Is there a complete gap above band 3 of a hexagonal lattice with plane group p31m?

An atom in the infinite continuum has H = −∇² + V with

V = 1.5 [cos(2x − y) + cos(x − 2y) + cos(x + y)] + 0.8 [sin(2x − y) − sin(x − 2y) − sin(x + y)] − [cos 2x + cos 2y + cos(2x − 2y)].

The coordinates are the phases bᵢ·r of the cell's reciprocal basis, so ∇² = ∂x² + ∂x∂y + ∂y², with energies in units of ħ²b₁²/2m. Reciprocal vectors G = (h, j) have integer entries, and |G|² = h² + hj + j². Bound Δ = min E₄(k) − max E₃(k), over the whole Brillouin zone of the primitive cell.

Bounds are rounded outwards (lower ones down, upper ones up), and squared distances are rounded up. Percentages and bounds on Δ come from the printed numbers, unless marked “before rounding” or “by slope”.

Term by term V ≥ −(1.5×3 + 0.8×3 + 1×3) = −9.9, and subdividing the cell proves V ≥ v = −5.35. Treated as separate oscillators (uncertified), the wells give Δ ≈ 3.3.

well at (in units of π) | per primitive cell | V | curvatures κ | quanta √(2κ) | lowest level
(0, 0.84) | 3 | −5.34 | 5.38, 12.7 | 3.28, 5.04 | −1.18

Symmetry and time reversal leave 1/12 of the zone, a triangle with corners Γ = (0, 0), M = (1/2, 0) and K = (1/3, 1/3), where |k|² ≤ 1/3. Plane waves up to a cutoff give upper bounds. On the rest H(k) ≥ d(G) = (|G| − |k|max)² − 5.35. If every d exceeds 0.6, subtracting Σ V|G⟩⟨G|V/(d − 0.6) over them (Schur) gives a lower matrix, whose levels below 0.6 are lower bounds at every k. Where a coarse search puts the edges, the two matrices give:

G² up to | waves | least d | E₃ at Γ | E₄ at K
3 | 13 | (√4 − 0.577)² − 5.35 ≈ −3.3 | ≤ −0.87, no lower bound | ≤ 0.88, no lower bound
4 | 19 | (√7 − 0.577)² − 5.35 ≈ −1.1 | ≤ −1.20, no lower bound | ≤ 0.73, no lower bound
13 | 55 | (√16 − 0.577)² − 5.35 ≈ 6.4 | [−1.656, −1.619] | [0.375, 0.394]
27 | 97 | (√28 − 0.577)² − 5.35 ≈ 16.9 | [−1.63299, −1.63255] | [0.38424, 0.38501]
49 | 187 | (√52 − 0.577)² − 5.35 ≈ 38.7 | [−1.63280, −1.63279] | [0.38443, 0.38444]

With 187 waves, the symmetry points and corners show that Δ ≤ 0.39 + 1.64 = 2.03:

k | levels for V = 0 | lower bands, roughly | E₃ | E₄
Γ | 0, 1 (×6) | −1.7, −1.6 | [−1.64, −1.63] | [0.47, 0.48]
M | 1/4 (×2), 3/4 (×2) | −1.7, −1.7 | [−1.64, −1.63] | [0.39, 0.40]
K | 1/3 (×3), 4/3 (×3) | −1.7, −1.7 | [−1.65, −1.64] | [0.38, 0.39]

In between, use that H(k) − |k|² is affine in k. Cut the domain into six cells and freeze the three lowest states of each centre. Their top Ritz value is at least E₃ and convex in k, so the corners prove E₃ ≤ −1.60:

corners | top Ritz value there
Γ, (1/4, 0), (1/12, 1/12) | −1.61, −1.61, −1.63
(1/12, 1/12), (1/4, 0), (1/6, 1/6) | −1.62, −1.62, −1.62
(1/6, 1/6), (1/3, 1/12), K | −1.62, −1.62, −1.61
(1/4, 0), (1/3, 1/12), (1/6, 1/6) | −1.62, −1.63, −1.62
(1/4, 0), M, (1/3, 1/12) | −1.61, −1.62, −1.63
(1/3, 1/12), M, K | −1.62, −1.61, −1.60

For E₄, cut the domain afresh, and in each cell add to the lower matrix a large multiple of the projector on the centre's three lowest states. That has rank three, so the least eigenvalue μ is still at most E₄. For any point c, μ − |k − c|² is concave in k, so its least value at the corners bounds the whole cell. With rounded entries this gives E₄ ≥ 0.35:

corners | μ there | c | squared distance to c | least difference
Γ, (1/4, 0), (1/6, 1/6) | 0.45, 0.41, 0.40 | (0.14, 0.12) | 0.06, 0.02, 0.01 | 0.39
(1/6, 1/6), (1/3, 1/12), (1/4, 1/4) | 0.41, 0.39, 0.38 | (0.27, 0.21) | 0.02, 0.02, 0.01 | 0.37
(1/4, 0), M, (1/6, 1/6) | 0.41, 0.37, 0.40 | (0.39, 0.05) | 0.03, 0.01, 0.04 | 0.36
(1/4, 1/4), (1/3, 1/12), K | 0.39, 0.38, 0.37 | (0.33, 0.23) | 0.01, 0.03, 0.02 | 0.35
(1/3, 1/12), (5/12, 1/6), K | 0.38, 0.38, 0.37 | (0.33, 0.23) | 0.03, 0.01, 0.02 | 0.35
(1/3, 1/12), M, (5/12, 1/6) | 0.39, 0.38, 0.38 | (0.46, 0.08) | 0.02, 0.01, 0.01 | 0.37

Conversely, E₃ ≥ −1.6327996 at Γ and E₄ ≤ 0.3844341 at K, so Δ ≤ 2.0172337. The slack is the distance to that, as a share of its size. Now bisect the worst cell repeatedly, each half keeping its parent's bound if that is better. Here the corner values and distances aren't rounded. For comparison, the last column uses only that √(E + 5.35) has slope at most 1 in k, with at least as many cells.

cells | max E₃ ≤ | min E₄ ≥ | Δ ≥ | slack | time | Δ ≥, by slope
1 + 1 | −1.49 | 0.28 | 1.77 | 12% | 0.1 s | −0.96
6 + 6 | −1.609 | 0.366 | 1.975 | 2.1% | 0.7 s | 0.59
24 + 24 | −1.6298 | 0.3840 | 2.0138 | 0.17% | 2.9 s | 1.32
100 + 100 | −1.6327950 | 0.3844334 | 2.0172284 | 0.00026% | 13 s | 1.68

So 2.0172284 ≤ Δ ≤ 2.0172337, and the gap is complete. Before rounding, the cutoff's uncertainty in the two levels behind the upper bound makes up 18% of this interval. Discarding the cells whose bounds rule them out puts the maximum within 0.16 of Γ and the minimum within 0.019 of K, up to symmetry, so the gap is indirect. The oscillator estimate is about 1.6 times the gap.

The same proof at other depths gives:

V scaled by | max E₃ | min E₄ | Δ
0.25 | [0.51, 0.52] | [0.83, 0.84] | [0.31, 0.33]
0.5 | [−0.11, −0.10] | [0.77, 0.78] | [0.87, 0.89]
0.75 | [−0.84, −0.83] | [0.62, 0.64] | [1.45, 1.48]
1 | [−1.6327996, −1.6327950] | [0.3844334, 0.3844341] | [2.0172284, 2.0172337]